Lowest level of a polyomino of 16 squares with free, attractive and hard walls

A B C · D · ·
E F G H I J K
L M N O · P ·

In the union of these 16 unit squares, a particle has the energy ∫|∇ψ|² + ∮αψ², so that ∂ψ/∂n + αψ = 0 on the boundary. Here α = ∞ (hard, ψ = 0) along the top of ABC; α = −1.5 along the right of K; and α = 0 (free, or Neumann) on every other wall. Bound the lowest eigenvalue λ, in the continuum, and decide its sign. Then bound the probabilities of some well-occupied squares.

Bounds, including those on probabilities, are rounded outwards (lower ones down, upper ones up). Gaps and the probabilities' ranges come from the printed numbers.

Along a straight run of squares, the energy per unit probability is at least the lowest level of an interval with the same length and end coefficients.

direction | runs | length | α at the ends | level ≥
along x | ABC | 3 | 0, 0 | 0
along x | D, P | 1 | 0, 0 | 0
along x | EFGHIJK | 7 | −1.5, 0 | −2.251
along x | LMNO | 4 | 0, 0 | 0
along y | AEL, BFM, CGN | 3 | 0, ∞ | 0.274
along y | DI, HO, JP | 2 | 0, 0 | 0
along y | K | 1 | 0, 0 | 0

No square's two runs are cheaper than H's, so slicing gives λ ≥ −2.251.

From above, try a piecewise bilinear ψ with these corner values:

 0  0  0  0  0  0  ·  ·
 0  0  0  0  0  0  4 20
 0  0  0  0  0  1  3 20
 0  0  0  0  0  1  1  ·

Summed over A to P, ∫|∇ψ|² = (0 + 0 + 0 + 0 + 0 + 0 + 0 + 0 + 4 + 58 + 1636 + 0 + 0 + 0 + 0 + 16)/6 = 857/3 and ∫ψ² = (0 + 0 + 0 + 0 + 0 + 0 + 0 + 0 + 4 + 172 + 5788 + 0 + 0 + 0 + 0 + 88)/36 = 1513/9. The integral of ψ² is 400 where α = −1.5. So λ ≤ −2829/1513 ≤ −1.869.

Hersch's method gives each shared edge its own number p, and adds p∫ψ² over that edge to the energy on one side and −p∫ψ² on the other, which changes nothing in total. Each square then separates into intervals with these Robin coefficients at their ends (α at walls), and λ is at least the lowest square's level. The table gives each interval's two coefficients and its ground state, with rounded constants and coordinates measured within the square, and adds up the exact levels, each rounded down.

square | x ends: ground state | y ends: ground state | level ≥
A | (0, −1.49): cosh(1.61x) | (−0.86, ∞): sin(0.639(1−y)) | −2.603 + 0.408 = −2.195
B | (1.49, −1.89): cosh(1.90x + 1.1) | (−0.48, ∞): sin(1.19(1−y)) | −3.611 + 1.407 = −2.204
C | (1.89, 0): cos(1.06(1−x)) | (−1.92, ∞): sinh(1.82(1−y)) | 1.123 − 3.321 = −2.198
D | (0, 0): 1 | (−1.34, 0): cosh(1.48(1−y)) | −2.206
E | (0, −1.48): cosh(1.60x) | (−0.22, 0.86): cos(0.608y + 0.35) | −2.575 + 0.369 = −2.206
F | (1.48, −1.52): cosh(1.52x + 2.1) | (−0.23, 0.48): cos(0.359y + 0.57) | −2.317 + 0.128 = −2.189
G | (1.52, −1.96): cosh(1.97x + 1.0) | (0.44, 1.92): cos(1.30y − 0.33) | −3.881 + 1.693 = −2.188
H | (1.96, −1.8): sinh(1.80x + 1.6) | (1.66, 0): cos(1.02(1−y)) | −3.225 + 1.040 = −2.185
I | (1.8, −1.76): sinh(1.76x + 2.2) | (0, 1.34): cos(0.953y) | −3.094 + 0.907 = −2.187
J | (1.76, −1.76): exp(1.76x) | (1.34, 0): cos(0.953(1−y)) | −3.098 + 0.907 = −2.191
K | (1.76, −1.5): sinh(1.49x + 1.2) | (0, 0): 1 | −2.212
L | (0, −1.42): cosh(1.55x) | (0, 0.22): cos(0.453y) | −2.413 + 0.204 = −2.209
M | (1.42, −1.55): cosh(1.56x + 1.5) | (0, 0.23): cos(0.462y) | −2.423 + 0.213 = −2.210
N | (1.55, −1.32): sinh(1.30x + 1.2) | (0, −0.44): cosh(0.716y) | −1.699 − 0.513 = −2.212
O | (1.32, 0): cos(0.948(1−x)) | (0, −1.66): cosh(1.76y) | 0.898 − 3.102 = −2.204
P | (0, 0): 1 | (0, −1.34): cosh(1.48y) | −2.206

Hence λ ≥ −2.212, set by K and N. Subdividing tightens this. Each row below uses the optimal p on its grid for the lower bound, and Rayleigh–Ritz with piecewise biquadratic functions for the upper one. The best trial state's kinetic energy is 2.41. Graded parts grow as 1:3:5:… from both ends.

parts per side | numbers p | functions | lower | upper | gap/kinetic energy | time
1 | 20 | 82 | −2.211 | −2.175 | 1.5% | 9 ms
2 equal | 104 | 292 | −2.203 | −2.191 | 0.50% | 20 ms
4 graded | 464 | 1096 | −2.1973 | −2.1942 | 0.13% | 40 ms
8 graded | 1952 | 4240 | −2.19553 | −2.19477 | 0.032% | 0.2 s
16 graded | 8000 | 16672 | −2.19504 | −2.19484 | 0.0083% | 0.7 s

The attraction pulls λ below zero, which the bilinear trial state is the first to prove.

Add a potential ±v where the ground state has probability P. As a trial state it gives λ(±v) ≤ λ ± vP, so with λ ≤ −2.19484, Hersch's lower bounds on λ(+v) and λ(−v) confine P.

place | v | λ(+v) ≥ | λ(−v) ≥ | proved range of P | best trial state
K | 0.2 | −2.00425 | −2.38679 | 95.2% to 96.0% | 95.6%
J | 0.2 | −2.18836 | −2.20233 | 3.2% to 3.8% | 3.5%